Glauber dynamics of a lattice gas on the sawtooth chain

Every site of the sawtooth chain (each base site has 2 base bonds and 2 slanted bonds; each tip site has 2 slanted bonds) has a particle (●) or none (○). A configuration's weight has a factor 1/3 per base bond with both ends occupied, 0 per slanted bond with both ends occupied, 3 per particle on base sites and 1/8 per particle on tip sites. At rate 1 each site is redrawn given the rest. Bound the generator's least nonzero decay rate Δ, for all large periodic systems whose length is a multiple of 6 cells.

All bounds and ranges are rounded outwards (lower limits down, upper ones up). The percentage width comes from the printed bounds.

Dobrushin's bound. A one-site difference between two coupled copies heals at rate 1. It spreads to a neighbour no faster than its influence, the total variation by which it changes that neighbour's law. So Δ ≥ 1 − Σ influence. Throughout, outside neighbours are treated as independent, even if shared or adjacent, which only adds cases. A site's law, as one neighbour (the partner) changes, with one row for each value of its odds:
other neighbours | odds ●:○ without the partner | P(●) if the partner is ●, ○ | influence
base site, base bond:
base ●, slanted ●● | 0:1 | 0, 0 | 0
base ●, slanted ○○ | 1:1 | 1/4, 1/2 | 1/4
base ○, slanted ○○ | 3:1 | 1/2, 3/4 | 1/4
base site, slanted bond:
base ●●, slanted ● | 0:1 | 0, 0 | 0
base ●●, slanted ○ | 1:3 | 0, 1/4 | 1/4
base ●○, slanted ○ | 1:1 | 0, 1/2 | 1/2
base ○○, slanted ○ | 3:1 | 0, 3/4 | 3/4
tip site, slanted bond:
slanted ● | 0:1 | 0, 0 | 0
slanted ○ | 1:8 | 0, 1/9 | 1/9
Here weighting base and tip sites 7:12 multiplies each term by the neighbour's weight over the site's, and 1 − max(2·1/4 + (24/7)·1/9, (7/6)·3/4) gives Δ ≥ 5/42.

Pairs. Minus the generator is a sum H of projectors hₓ = 1 − (conditional average over site x), which commute unless adjacent, so H² ≥ H + Σ{h,h′} over bonds. Also {h,h′} ≥ −c(th + h′/t) for any t > 0, with c the two sites' maximal correlation given the rest. The largest distinct values:
bond | their odds without each other | joint weights | c²
base | 1:1, 1:1 | [[1,3], [3,3]] | 6²/(4·6·4·6) = 1/16
slanted | 1:3, 1:8 | [[0,8], [3,24]] | 24²/(8·27·3·32) = 1/36
slanted | 1:1, 1:8 | [[0,8], [1,8]] | 8²/(8·9·1·16) = 1/18
slanted | 3:1, 1:8 | [[0,24], [1,8]] | 24²/(24·9·1·32) = 1/12
So c ≤ 1/4 on base bonds and 0.2887 on slanted bonds. Then weighting base and tip sites 3:2 multiplies each term by the neighbour's weight over the site's, and 1 − max(2·1/4 + (4/3)·0.2887, 3·0.2887) gives Δ ≥ 0.115.

The coefficient of h may depend on the other sites, which h leaves alone. An exact check shows {h,h′} + ah + a′h′ ≥ 0 with these a, listed by the site's odds without its partner, for partner ●, ○ (a dash where h vanishes):
base site, base bond: 1:1 → 0.323, 0.214; 3:1 → 0.29, 0.181
tip site, slanted bond: 1:8 → –, 0.393
base site, slanted bond: 1:3 → –, 0.071; 1:1 → –, 0.142; 3:1 → –, 0.213
Over its bonds, a site's a add up to 2·0.323 + 2·0.071 = 0.788 amid base ●●, slanted ○○ (base); 0.214 + 0.29 + 2·0.142 = 0.788 amid base ●○, slanted ○○ (base); 2·0.181 + 2·0.213 = 0.788 amid base ○○, slanted ○○ (base); 2·0.393 = 0.786 amid slanted ○○ (tip). The largest possible sum is 0.788, so Δ ≥ 0.212.

Clusters. A semidefinite program shares the products in H² among the bonds and the connected sets of k sites, so that each set's Σb{h,h′} + Σah is ≥ 0 for every boundary. Then Δ ≥ 1 − Σa, summed over the sets that contain a site.
k | shapes | boundary cases | Δ ≥ (each a constant) | Δ ≥ (each a depends on the neighbours) | unknowns in the latter | seconds
2 | 2 | 12 | 0.120 | 0.214 | 8 | 0.01
3 | 4 | 55 | 0.483 | 0.490 | 42 | 0.04
4 | 5 | 117 | 0.492 | 0.496 | 83 | 0.2
5 | 9 | 298 | 0.498 | 0.499 | 182 | 0.9
Without the positive products of non-neighbours, k = 5 gives 0.491.

Upper bound. Δ ≤ ⟨H²⟩/⟨H⟩ for any test function. Take Σεₓuₓ, with u = 1, 0 on ●, ○ and ε having phases in multiples of π/3 whose differences have mean cosine −1 on base bonds and 0 on slanted bonds (averaging over the pattern's symmetric images gives every such bond that mean), of size 4:1 on base and tip sites. With dₓ = hₓuₓ, the ratio is 1 + 2Σ_bonds Re(ε*ε′)⟨dd′⟩/Σ_sites |ε|²⟨d²⟩. Each average lies between its extremes over all boundary conditions of a surrounding patch:
patch | ⟨d²⟩ base | ⟨d²⟩ tip | ⟨dd′⟩ base | ⟨dd′⟩ slanted | Δ ≤
7 sites (0.02 s) | 0.2 to 0.21 | 0.0125 to 0.0235 | 0.0494 to 0.0512 | 0.0083 to 0.0128 | 0.533
10 sites (0.02 s) | 0.206 to 0.208 | 0.0157 to 0.0232 | 0.0494 to 0.0511 | 0.009 to 0.0128 | 0.529
14 sites (0.04 s) | 0.2061 to 0.2069 | 0.02 to 0.0218 | 0.0503 to 0.0508 | 0.0114 to 0.0124 | 0.517
20 sites (0.6 s) | 0.20666 to 0.20675 | 0.0205 to 0.0208 | 0.05049 to 0.05053 | 0.01166 to 0.01173 | 0.515
Per cell, the last is 1 + (−32·0.05049)/(16·0.20675 + 0.0208). So 0.499 ≤ Δ ≤ 0.515, a width of 3.1% of the upper bound.